First stop band for sound in a laminate of four layers

Longitudinal waves cross an infinite laminate of period 1, obeying −(p u′)′ = λ w u with λ = (2πν)². Its layers have thicknesses d = 0.1, 0.1, 0.1 and 0.7, moduli p = 4, 2, 10 and 50, and densities w = 8, 8, 3 and 5. Bound the frequencies ν₁ and ν₂ at the edges of the first gap.

Bounds are rounded outwards (lower ones down, upper ones up). Percentages come from the printed numbers, and those after “at least” are rounded down.

The edges are the two lowest antiperiodic eigenvalues λⱼ = 1/xⱼ, and by Hadamard's theorem the period's transfer matrix has (2 + tr T)/4 = Π(1 − λxⱼ). A layer with r = d/p, m = wd and φ² = λrm multiplies (u, pu′) by [[cos φ, r sin φ/φ], [−λm sin φ/φ, cos φ]]. The running product T is a power series with exact rational coefficients, shown here cut short and rounded:

through layer | r | m | T₁₁ | T₁₂ | T₂₁ | T₂₂
1 | 0.025 | 0.8 | 1 − 0.01λ + 1.6667×10⁻⁵λ² | 0.025 − 8.3333×10⁻⁵λ | −0.8λ + 0.0026667λ² | 1 − 0.01λ + 1.6667×10⁻⁵λ²
2 | 0.05 | 0.8 | 1 − 0.07λ + 0.00068333λ² | 0.075 − 0.0014167λ | −1.6λ + 0.032λ² | 1 − 0.05λ + 0.00048333λ²
3 | 0.01 | 0.3 | 1 − 0.0875λ + 0.0011167λ² | 0.085 − 0.0020342λ | −1.9λ + 0.05555λ² | 1 − 0.074λ + 0.00099496λ²
4 | 0.014 | 3.5 | 1 − 0.1386λ + 0.0043554λ² | 0.099 − 0.005267λ | −5.4λ + 0.43693λ² | 1 − 0.396λ + 0.012457λ²

The full, unrounded product has
(2 + tr T)/4 ≈ 1 − 0.13365 λ + 0.004203150 λ² − 5.269007×10⁻⁵ λ³ + 3.557194×10⁻⁷ λ⁴ − 1.499127×10⁻⁹ λ⁵ + …

The xⱼ are the Green's operator's eigenvalues, all positive, and Newton's identities give its traces sₙ = Σ xⱼⁿ:
s₁ = Σr Σm/4 = 0.099×5.4/4 = 0.13365
s₂ ≈ 0.13365 s₁ − 0.004203150 × 2 ≈ 0.009456023
s₃ ≈ 0.13365 s₂ − 0.004203150 s₁ + 5.269007×10⁻⁵ × 3 ≈ 0.0008601167
s₄ ≈ 0.13365 s₃ − 0.004203150 s₂ + 5.269007×10⁻⁵ s₁ − 3.557194×10⁻⁷ × 4 ≈ 8.082866×10⁻⁵
s₅ ≈ 0.13365 s₄ − 0.004203150 s₃ + 5.269007×10⁻⁵ s₂ − 3.557194×10⁻⁷ s₁ + 1.499127×10⁻⁹ × 5 ≈ 7.645743×10⁻⁶

Since x₁ ≤ s₁, ν₁ ≥ 0.435 (Lyapunov, Krein). The ratio sₙ/sₙ₋₁ bounds x₁ from below, being a weighted mean of the xⱼ. Likewise the roots of (s₃ − xs₂)(s₅ − xs₄) = (s₄ − xs₃)² are Ritz values, and bound x₁ and x₂ from below. From these s₂ to s₅, x² − 0.113238x + 0.00175222 ≈ 0, so x₁ ≥ 0.094743 and x₂ ≥ 0.0184. Each leaves less of s₅ for the other: x₁⁵ + x₂⁵ ≤ s₅, with x₂ ≤ x₁, gives x₁ ≤ 0.094768 and x₂ ≤ 0.0261. The exact traces confirm all four. Without rounding, in terms of ν = 1/(2π√x), and ending at other traces, against a true gap of about 0.587242 (uncertified, from the roots of 2 + tr T):

last trace | ν₁ | ν₂ | share of the gap proved
1 | ≥ 0.435 | ≥ 0.615 | none
2 | [0.510, 0.599] | ≥ 0.616 | 2.89%
3 | [0.516, 0.528] | ≥ 0.729 | 34.2%
4 | [0.5168, 0.5182] | [0.845, 1.578] | 55.6%
5 | [0.516999, 0.517066] | [0.987, 1.171] | 80.0%
6 | [0.5170108, 0.5170139] | [1.067, 1.117] | 93.7%
7 | [0.5170114, 0.5170116] | [1.095, 1.107] | 98.4%
8 | [0.5170114, 0.5170115] | [1.1023, 1.1048] | 99.7%
9 | [0.5170114, 0.5170115] | [1.10384, 1.10437] | 99.9%

Nine traces take 28 ms and forbid 0.5170115 < ν < 1.10384, a band 72% as wide as its central frequency. By their upper bounds, the two edges supply at least 70% and 15% of s₁, and 98% and 1.0% of s₃. The travel time is Σ√(rm) ≈ 0.1414 + 0.2000 + 0.05477 + 0.2214, so Bragg's condition gives ν ≈ 0.810, inside the gap.